The vertical singlet–triplet gap of AlH²⁺, by partitioning

AlH²⁺ has a bond of 1.65 Å, with z pointing from Al to H. Ĥ is the Coulomb Hamiltonian of 2 electrons in all 31 aug-cc-pVDZ orbitals outside a frozen core of 10 electrons, where Hartree–Fock (RHF) fills 4σ². Its rounded integrals define a finite-basis problem, not the continuum one. Energies are in mEh, with totals counted from E(RHF) = −241.579 Eh. The lowest Fock levels are 4σ −1041 (60% on Al), 5σ −597 (79% on Al), 2π −458 (100% on Al), 6σ −312 and 7σ −258. Percentages are uncertified weights of orbitals on atoms and, below, of vectors in excitations i → a of the RHF determinant (only the largest are listed).

Bound G = E(triplet) − E(singlet) between the lowest states of each spin in these orbitals (labels in C₂v), from growing sets of perturbatively selected configurations. Bounds are rounded outwards. Widths are taken from the printed bounds; other table entries, intermediate steps and diagnostics use unrounded values.

As an exception, the bounds on G come from the printed bounds on the two energies. The Ritz bound U is rounded up.

Each set starts from the heaviest configuration in its spin's lowest state, as found by an untimed diagonalization. The kept configurations give a Ritz bound U, with residual r. Replacing Ĥ's block among the others by anything smaller gives a lower bound, as a small Schur complement. Two choices are a flat floor q, and a scaled diagonal U + κ(D − U), with D each configuration's mean energy. The best q and κ are found from that whole block, and proved by Cholesky factorizations. For small r, the scaled bound is usually about U − e₂/κ, where e₂ = Σr²/(D − U) is the second-order correction.

The singlet (179 ¹A₁ states) starts from RHF's occupations. Its largest second-order terms are 11.9 (4σ² → 5σ²), 4.01 (4σ² → 2π²) and 2.50 (4σ² → 5σ 6σ). With a residual norm of 224.62 and q = 184, the flat bound is 92.00 − √(92.00² + 224.62²) ≈ −150.8.
kept | ms | U | ‖r‖ | q | flat bound | e₂ | κ | scaled bound | state that limits κ
1 | 29 | 0 | 225 | 184 | −150.8 | 38.7 | 0.46 | −72.3 | 52% 4σ → 5σ
3 | 18 | −16.9 | 194 | 240 | −122.3 | 23.6 | 0.64 | −52.3 | 52% 4σ → 5σ
9 | 16 | −24.5 | 165 | 473 | −80.5 | 15.7 | 0.69 | −47.3 | 26% 4σ → 1δ
22 | 21 | −32.3 | 130 | 482 | −68.7 | 8.26 | 0.69 | −44.6 | 26% 4σ → 1δ
44 | 21 | −37.3 | 91.6 | 549 | −52.7 | 3.75 | 0.69 | −43.0 | 25% 4σ → 1δ
81 | 28 | −40.3 | 45.2 | 549 | −44.0 | 1.05 | 0.69 | −41.9 | 25% 4σ → 1δ
With 44 kept, the scaled bound is 1.6 under the uncertified −41.449, and the flat one 11. Plain U − e₂ is no bound: with 1 kept it gives −38.7, above that −41.449.

The triplet (148 ³A₁ states) starts from 4σ → 5σ, at U = ε(5σ) − ε(4σ) − J = −597.3 + 1040.8 − 333.9 ≈ 110, with J their Coulomb integral. Its largest second-order terms are 10.9 (4σ → 6σ), 4.64 (4σ² → 5σ 6σ) and 1.46 (4σ → 9σ). With a residual norm of 143.63 and q = 373, the flat bound is 241.27 − √(131.73² + 143.63²) ≈ 46.3.
kept | ms | U | ‖r‖ | q | flat bound | e₂ | κ | scaled bound | state that limits κ
1 | 13 | 109.6 | 144 | 373 | 46.3 | 29.5 | 0.56 | 63.7 | 43% 4σ → 6σ
3 | 14 | 96.6 | 128 | 534 | 61.1 | 16.1 | 0.66 | 72.8 | 29% 4σ → 1δ
8 | 13 | 87.5 | 97.8 | 540 | 66.7 | 8.25 | 0.66 | 74.9 | 29% 4σ → 1δ
19 | 12 | 80.9 | 54.5 | 540 | 74.3 | 2.14 | 0.66 | 77.5 | 28% 4σ → 1δ
37 | 14 | 79.11 | 33.5 | 540 | 76.58 | 0.597 | 0.67 | 78.19 | 28% 4σ → 1δ
67 | 20 | 78.59 | 18.0 | 541 | 77.85 | 0.146 | 0.67 | 78.36 | 28% 4σ → 1δ
With 37 kept, the scaled bound is 0.24 under the uncertified 78.432, and the flat one 1.9. Plain U − e₂ is no bound: with 1 kept it gives 80.1, above that 78.432.

Factorizations show that no other symmetry of either spin in this space falls below its bound. Row by row, with the better lower bound, G lies in [63.7, 181.9], [89.7, 148.9], [99.4, 134.8], [109.8, 125.5], [115.49, 122.11] and [118.66, 120.49]. The last is [3.228, 3.279] eV, with a width of 1.5% of the uncertified |G| = 119.9 mEh. In this space the singlet is lower, as row 1 is the first to show.

Varying Al–H, with new orbitals and about 45% kept:
Al–H | singlet | energy | triplet | energy | G
1.40 Å | ¹A₁, 96% RHF's occupations | [−25.6, −24.1] | ³A₁, 94% 4σ → 5σ | [133.96, 134.22] | [158.06, 159.82]
1.65 Å | ¹A₁, 95% RHF's occupations | [−41.9, −40.3] | ³A₁, 94% 4σ → 5σ | [78.36, 78.59] | [118.66, 120.49]
1.90 Å | ¹A₁, 93% RHF's occupations | [−36.6, −35.0] | ³A₁, 95% 4σ → 5σ | [53.21, 53.43] | [88.21, 90.03]
2.20 Å | ¹A₁, 90% RHF's occupations | [−22.8, −21.6] | ³A₁, 97% 4σ → 5σ | [41.84, 41.96] | [63.44, 64.76]
2.60 Å | ¹A₁, 89% RHF's occupations | [−4.82, −4.47] | ³A₁, 98% 4σ → 5σ | [40.567, 40.637] | [45.037, 45.457]

So G falls at each step from 1.40 Å to 2.60 Å.